Casimir inequalities for a spin-1 Heisenberg strip with one site, one square and five heptagons per cell

Each site n ∈ ℤ has a spin Sₙ of length 1 (ħ = 1), and

H = Σₙ [3 Sₙ·Sₙ₊₃ + 2 Sₙ·Sₙ₊₄].

Bound the ground-state energy per site, e, in exact rationals by adding angular momenta.

Bounds are rounded outwards (lower ones down, upper ones up), but a fraction's decimal after ≈ is rounded to the nearest. The gap and percentages come from the printed bounds, and the one after “at most” is rounded up.

Averaged over n, let x = ⟨Sₙ·Sₙ₊₃⟩ and y = ⟨Sₙ·Sₙ₊₄⟩, so that e = 3x + 2y. A block here is two groups of spins, with one coupling inside each and one between them. The pairs in a group of total length A add up to [A(A + 1) − Σs(s + 1)]/2, and groups of lengths A ≥ B have a scalar product in [−B(A + 1), AB]. A block's lowest level is a linear inequality on the means, and a linear program combines these.

Single bonds give x ≥ −2 and y ≥ −2, so e ≥ −6 − 4 = −10.

Blocks of three spins:
- S₄·(S₁ + S₇) ≥ −1×(2 + 1), so x ≥ −3/2 (the last optimum had −2).
- S₅·(S₁ + S₂) ≥ −1×(2 + 1), so x + y ≥ −3 (was −4).
Then e = x + 2(x + y) ≥ −3/2 − 6 = −15/2 = −7.5. An optimal point is x = −3/2, y = −3/2.

Blocks of four spins:
- S₅·(S₁ + S₂ + S₈) ≥ −1×(3 + 1), so 2x + y ≥ −4 (was −9/2).
- S₅·(S₁ + S₂ + S₉) ≥ −1×(3 + 1), so x + 2y ≥ −4 (was −9/2).
Then e = (4/3)(2x + y) + (1/3)(x + 2y) ≥ −16/3 − 4/3 = −20/3 ≈ −6.6667. An optimal point is x = −4/3, y = −4/3.

Blocks of five spins:
- S₅·(S₁ + S₂ + S₈ + S₉) ≥ −1×(4 + 1), so x + y ≥ −5/2 (was −8/3).
Then e = (x + y) + (2x + y) ≥ −5/2 − 4 = −13/2 = −6.5. An optimal point is x = −3/2, y = −1. Such blocks of six gain nothing in x and y alone.

Bring in the uncoupled p = ⟨Sₙ·Sₙ₊₁⟩, q = ⟨Sₙ·Sₙ₊₆⟩, r = ⟨Sₙ·Sₙ₊₇⟩ and t = ⟨Sₙ·Sₙ₊₈⟩, which must cancel in the end:
- With S₁ + S₂ + S₈ + S₉ of length 0, 1, 2, 3 or 4, 4 S₅·(S₁ + S₂ + S₈ + S₉) + S₁·S₂ + S₁·S₈ + S₁·S₉ + S₂·S₈ + S₂·S₉ + S₈·S₉ is at least −4, −11, −13, −14 or −14, so 8x + 8y + 2p + q + 2r + t ≥ −14.
- With S₁ + S₃ + S₄ + S₈ of length 0, 1, 2, 3 or 4, −(S₂ + S₉)·(S₁ + S₃ + S₄ + S₈) + S₁·S₃ + S₁·S₄ + S₁·S₈ + S₃·S₄ + S₃·S₈ + S₄·S₈ is at least −4, −5, −5, −4 or −2, so x + y − 2p − 2q + r − t ≥ −5.
- With S₁ + S₇ of length 0, 1 or 2, 2 S₄·(S₁ + S₇) + S₁·S₇ is at least 0 − 2 = −2, −4 − 1 = −5 or −6 + 1 = −5, so 4x + q ≥ −5.
- With S₁ + S₂ of length 0, 1 or 2, −2 S₈·(S₁ + S₂) + S₁·S₂ is at least 0 − 2 = −2, −2 − 1 = −3 or −4 + 1 = −3, so p − 2q − 2r ≥ −3.
- With S₁ + S₉ and S₂ + S₈ of lengths (0, 0), (0, 1), (0, 2), (1, 0), (1, 1), (1, 2), (2, 0), (2, 1) or (2, 2), −3 (S₁ + S₉)·(S₂ + S₈) + 3 S₁·S₉ + S₂·S₈ is at least −8, −7, −5, −5, −7, −8, 1, −4 or −8, so −6p + q − 6r + 3t ≥ −8.
- S₁·S₈ ≤ 1×1, so r ≤ 1.
Then e = (229/1032)(8x + 8y + 2p + q + 2r + t) + (29/129)(x + y − 2p − 2q + r − t) + (1/4)(4x + q) + (1/86)(p − 2q − 2r) + (1/1032)(−6p + q − 6r + 3t) − (55/86)r ≥ −1603/516 − 145/129 − 5/4 − 3/86 − 1/129 − 55/86 = −265/43 ≈ −6.1628. An optimal point is x = −63/43, y = −38/43, p = 31/43, q = 37/43, r = 1, t = 21/43.

All two-group blocks of up to six among nine consecutive spins, with 8 unknowns, give e ≥ −43/7 ≈ −6.1429 from 8 inequalities, a separate certificate that is not printed. The uncoupled p, q, r and t were picked with hindsight, by trying subsets of the means in this program's certificate.

From above, take products of blocks in which two groups at full length are coupled to their least total spin. The projection theorem gives the moments, and a bond between blocks has their product. Periods of 1, 2, 3, 4 and 6 sites were searched.
- Single spins, repeated every six sites: point S₁, S₂, S₆ up and S₃, S₄, S₅ down. Then x = −1 and y = (−4×1 + 2×1)/6 = −1/3, so e ≤ −11/3 ≈ −3.6667.
- Pairs: nothing lower was found.
- Up to four spins: nothing lower was found.

Numerically, weighted clusters of 8 spins certify e ≥ −6.337 (0.2 s), and a matrix-product state of bond dimension 32 certifies e ≤ −5.346 (1 s). The gap between the rational bounds −43/7 (from all two-group blocks) and −11/3 is 2.48, about 46% of |e| ≈ 5.346. By the numerical bounds, the rational lower bound's own error is at most 33% of that gap.

The matrix-product state has x = −1.154, y = −0.942, p = 0.576, q = 0.596, r = 0.826 and t = 0.410 (uncertified). Its excess over −265/43, which includes its own error, is the sum of each inequality's slack times its multiplier:

inequality | slack | multiplier | product
8x + 8y + 2p + q + 2r + t ≥ −14 | 1.042 | 229/1032 | 0.231
x + y − 2p − 2q + r − t ≥ −5 | 0.976 | 29/129 | 0.219
4x + q ≥ −5 | 0.980 | 1/4 | 0.245
p − 2q − 2r ≥ −3 | 0.732 | 1/86 | 0.009
−6p + q − 6r + 3t ≥ −8 | 1.414 | 1/1032 | 0.001
r ≤ 1 | 0.174 | 55/86 | 0.111

These products, from the rounded means, add up to 0.816.

With coupling J on the y bonds, e = 3x + Jy. Keep to coupled pairs. Other blocks then matter too:
- S₅·(S₁ + S₉) ≥ −1×(2 + 1), so y ≥ −3/2.

J | optimal x, y | e ≥
0 to 3 | −3/2, −1 | −9/2 − J
3 to 12 | −1, −3/2 | −3 − (3/2)J